Moment hierarchy for a compass-type model on the line graph of the simple cubic lattice, K = (−1, −1, −1)

Spins 1/2 with Pauli matrices σ = (X, Y, Z) sit on the infinite line graph of the simple cubic lattice (a site on each of its bonds, with two sites joined if those bonds meet). Its 3D cell has three sites (A1 to A3), and A2(1,0,0) is A2 shifted by (1,0,0) cells. Each cell's 15 bonds form three symmetry classes:
class 1, K₁ = −1: x-bonds A1–A2(1,0,0), A1–A2(0,−1,0), A1–A3, A1–A3(0,−1,−1), A2–A3, A2–A3(−1,0,−1) (making a connected net)
class 2, K₂ = −1: y-bonds A1–A2, A1–A3(0,0,−1), A2–A3(0,0,−1); z-bonds A1–A2(1,−1,0), A1–A3(0,−1,0), A2–A3(−1,0,0) (making sheets)
class 3, K₃ = −1: x-bonds A1–A1(0,1,0), A2–A2(1,0,0), A3–A3(0,0,1) (making chains)
H = Σ K σᵞᵢσᵞⱼ counts each bond once. Here γ is the bond's own axis. Bound the ground-state energy per site, e.

Bounds and proved ranges are rounded outwards (lower ends down, upper ends up). Gaps and percentages come from the printed numbers.

Let k₁, k₂, k₃ be the means of ⟨σᵞσᵞ⟩ over each class. Then e = −2k₁ − 2k₂ − k₃. A symmetry that permutes the bonds' axes permutes X, Y and Z with them, by a rotation that includes time reversal if the permutation is odd. Squares give a first bound. Products are symmetrized, so that anticommuting strings cancel, and a string outside H is bounded by ±1.
Call A1 site 0 and A3, A2(1,0,0), A2(0,−1,0), A3(0,−1,−1), A2, A3(0,0,−1), A3(0,−1,0), A2(1,−1,0), A1(0,1,0), A1(0,−1,0) sites 1 to 10, with T₁ = X₀X₁+X₀X₂+X₀X₃+X₀X₄, T₂ = Y₀Y₅+Y₀Y₆+Z₀Z₇+Z₀Z₈ and T₃ = X₀X₉+X₀X₁₀. For V = −5.9 + 0.9 T₁ + T₂ + 0.9 T₃,
  0 ≤ V² = 34.81 − 10.62 T₁ − 11.8 T₂ − 10.62 T₃ + 0.81 T₁² + 1.8 T₁T₂ + 1.62 T₁T₃ + T₂² + 1.8 T₂T₃ + 0.81 T₃².
On average T₁ = 4k₁, T₂ = 4k₂, T₃ = 2k₃, T₁² ≤ 16, T₁T₂ = 0, T₁T₃ ≤ 8, T₂² = 4 + 4k₂, T₂T₃ = 0 and T₃² ≤ 4, so −42.48 k₁ − 43.2 k₂ − 21.24 k₃ ≥ −67.97.
Multiplying by 0.0463 gives e ≥ −3.14702 + R, with the remainder R = −0.03318 k₁ + 0.00016 k₂ − 0.01659 k₃ (rounded away from zero). Since k₁ ≤ 1, k₂ ≥ −1 and k₃ ≤ 1, R ≥ −0.04993. So e ≥ −3.1970.

Any state bounds e from above. These repeat a unit along the given cell vectors, perhaps with commuting or disjoint gates on top, so that interval arithmetic can evaluate them on the infinite lattice.
optimized unit | repeated by | e ≤
three unentangled spins | (1,0,0) (0,1,0) (0,0,1) | −3 + 10⁻⁶
three spins with 15 commuting gates exp(−iθSᶻSᶻ), one a bond, in local axes | (1,0,0) (0,1,0) (0,0,1) | −3.0897
one 12-site cluster | (1,1,−2) (1,0,1) (0,1,1) | −3.0523
one 12-site cluster joined by three 4-site gates | (1,0,1) (1,0,−1) (0,2,0) | −3.0841

The matrix ⟨P†Q⟩ over any list of operators is positive semidefinite in every state. A ground state averaged over symmetries keeps its energy, so entries can be equated under translations and 12 point operations, and many vanish or coincide by spin symmetries and time reversal. Optimizing over the remaining entries, or moments, is a semidefinite program, whose dual certificate is verified in interval arithmetic. The list is centred on A1, with 1 included, and reach is the sum of an operator's sites' distances from the centre, in bonds. For example, with A1, A3, A2, A3(0,−1,0) as sites 0 to 3, the matrix's real part includes
P \ Q | X₀ | X₁ | iY₀Z₃ | iZ₀Y₂
X₀ | 1 | k₁ | −k₂ | k₂
X₁ | k₁ | 1 | 0 | 0
iY₀Z₃ | −k₂ | 0 | 1 | 0
iZ₀Y₂ | k₂ | 0 | 0 | 1

rung | operators added (how many) | moments | e ≥ | relative gap to −3.0897 | uncertified k₁, k₂, k₃ | seconds
1 | X, Y, Z to reach 1 (33); H's own bond strings to reach 1 (10) | 16 | −3.1930 | 3.3% | 0.93, 0.20, 0.93 | <0.1
2 | X, Y, Z to reach 3 (489); H's own bond strings to reach 3 (80) | 559 | −3.1930 | 3.3% | 0.93, 0.20, 0.93 | 0.7
3 | other Pauli strings on bonds to reach 2 (240) | 967 | −3.1008 | 0.36% | 0.96, 0.11, 0.96 | 2
4 | products of spins two steps apart to reach 2 (639) | 3170 | −3.0946 | 0.16% | 0.96, 0.10, 0.96 | 10

Starting from rung 3's −3.1008, each group of operators is either dropped or extended by one shell, and the extensions' gains were used to choose rung 4:
operators | e ≥ if dropped | next reach (how many) | moments | e ≥ if extended
X, Y, Z | −3.1267 | not run | – | –
H's own bond strings | −3.1008 | 4 (196) | 1637 | −3.1008
other Pauli strings on bonds | −3.1930 | 3 (640) | 2020 | −3.0999
products of spins two steps apart | absent | 2 (639) | 3170 | −3.0946
Dropping other Pauli strings on bonds costs most, 0.0922 or 831% of that rung's gap. Of the extensions that were run, that of products of spins two steps apart gains most, 0.0062 or 56% of that rung's gap.

Rung 4 raises the −3.1970 worked out above to −3.0946, with a separate certificate that isn't printed. So −3.0946 ≤ e ≤ −3.0897, which is 0.0897 to 0.0946 below the unentangled state's −3. Minimizing and maximizing a mean under rung 3 and e ≤ −3.0897 bounds it too.
symmetry-averaged mean | rung 4, uncertified | best trial state | proved range
k₁ | 0.964 | 0.968 | 0.934 to 0.984
k₂ | 0.101 | 0.093 | 0.069 to 0.144
k₃ | 0.964 | 0.968 | 0.932 to 0.984

At other values of K₃, rung 3 and a state with commuting gates, its repeating unit and angles chosen afresh for each row, give these bounds, beside the rung's uncertified means:
K₃ | e ≥ | e ≤ | relative gap | k₁ | k₂ | k₃
−1.75 | −3.8293 | −3.8208 | 0.22% | 0.98 | 0.08 | 0.98
−1.5 | −3.5853 | −3.5762 | 0.25% | 0.97 | 0.09 | 0.97
−1.25 | −3.3424 | −3.3324 | 0.30% | 0.97 | 0.10 | 0.97
−0.75 | −2.8611 | −2.8484 | 0.45% | 0.96 | 0.12 | 0.95
−0.5 | −2.6240 | −2.6090 | 0.57% | 0.94 | 0.13 | 0.94
0 | −2.1638 | −2.1384 | 1.2% | 0.90 | 0.18 | 0.89